Proving the ground-state spin of a six-site cluster with eight bonds as the repulsion varies

The six sites have one orbital each, and the eight bonds are 1–2–3–4–5, 1–3, 1–4, 1–6 and 2–5. The Hamiltonian is H = −t Σ hᵢⱼ + U Σ nᵢ↑nᵢ↓ + V Σ (nᵢ − 1)(nⱼ − 1), where hᵢⱼ = Σσ (c†ᵢσ cⱼσ + h.c.) hops along a bond. Here t = 1 and V = 3 on the bonds, so energies are in units of t.

E(S) is the finite model's lowest energy with four electrons and total spin S. Which spin is lowest at each point of 4 ≤ U ≤ 16?

Lower bounds are rounded down, intervals where the spin is proved are rounded inwards, and those that contain a crossing outwards. Percentages come from the printed intervals.

The one-electron levels are −2.944, −0.665, 0 (twice), 1.368 and 2.240, so four free electrons close a shell below a gap of 0.665. Values on a grid prove nothing in between, but each E is a minimum of functions linear in U, and so is concave. It therefore lies above the chord through any two lower bounds, between their points, and below the straight line ⟨H(U)⟩ of any one trial state, whose slope is that state's number of doubly occupied sites. The lower bounds below come from verified Cholesky factorizations (the numbers of multiplets are 105 for S = 0 and 105 for S = 1; 0.2 s in all), and the lines from the lowest state at each point, rounded upwards.

U | E(0) ≥ | line above E(0) | E(1) ≥ | line above E(1) | other spins ≥
4 | −7.6994 | −11.8803 + 1.0453U | −7.2914 | −10.519 + 0.807U | −2.6590
6 | −5.9278 | −10.452 + 0.7541U | −5.8082 | −9.7804 + 0.6621U | −2.6590
7 | −5.2373 | −9.6056 + 0.6241U | −5.1969 | −9.0991 + 0.5575U | −2.6590
7.5 | −4.9431 | −9.0805 + 0.5517U | −4.9325 | −8.6797 + 0.4997U | −2.6590
7.7 | −4.8358 | −8.8507 + 0.5215U | −4.8349 | −8.5008 + 0.4761U | −2.6590
8 | −4.6863 | −8.4881 + 0.4753U | −4.6974 | −8.2239 + 0.4409U | −2.6590
8.5 | −4.4679 | −7.8556 + 0.3986U | −4.5057 | −6.7701 + 0.2665U | −2.6590
10 | −4.0176 | −6.2095 + 0.2192U | −4.1689 | −6.0467 + 0.1878U | −2.6590
12 | −3.7078 | −5.0689 + 0.1135U | −3.8648 | −5.3321 + 0.1223U | −2.6590
16 | −3.3912 | −4.2248 + 0.0522U | −3.5191 | −4.4879 + 0.0606U | −2.6590

The lines above E(1) from U = 12 and 16 meet at U ≈ 13.6823, at a height of −3.6588. The nearest rival chord, under E(0), is at −3.5746 there and clears both ends too, so S = 1 on that whole interval. Between U = 7 and 7.5, the chord under E(1) minus the line −9.6056 + 0.6241U above E(0) goes from 0.0400 to −0.00765, which gives S = 0 from 7 up to 7.419. Between U = 12 and 16, the chord under E(0) minus the line −5.3321 + 0.1223U above E(1) goes from 0.1567 to −0.0159, which gives S = 1 from 12 up to 15.631. The points were chosen one at a time, each near the middle of a long stretch that was still open. Using every interval's chords and the lines from its two ends, they decide this much:

point added | proved | share of the range left open
4 and 16 | S = 0 on (4, 4.55); S = 1 on (15.58, 16) | 92%
12 | S = 0 on (4, 4.66); S = 1 on (11.59, 16) | 58%
8 | S = 0 on (4, 5.02); S = 1 on (7.97, 8.05) and (10.72, 16) | 47%
6 | S = 0 on (4, 6.59); S = 1 on (7.95, 8.05) and (10.72, 16) | 34%
10 | S = 0 on (4, 6.59); S = 1 on (7.95, 8.09) and (8.97, 16) | 19%
7 | S = 0 on (4, 7.32); S = 1 on (7.91, 8.09) and (8.97, 16) | 12%
8.5 | S = 0 on (4, 7.32); S = 1 on (7.91, 16) | 4.9%
7.5 | S = 0 on (4, 7.62); S = 1 on (7.86, 16) | 2.0%
7.7 | S = 0 on (4, 7.703); S = 1 on (7.744, 16) | 0.34%

The singlet and the triplet cross somewhere in 7.703 ≤ U ≤ 7.744. At U = 7.7 their lines' slopes are 0.5215 and 0.4761, so raising U favours the triplet.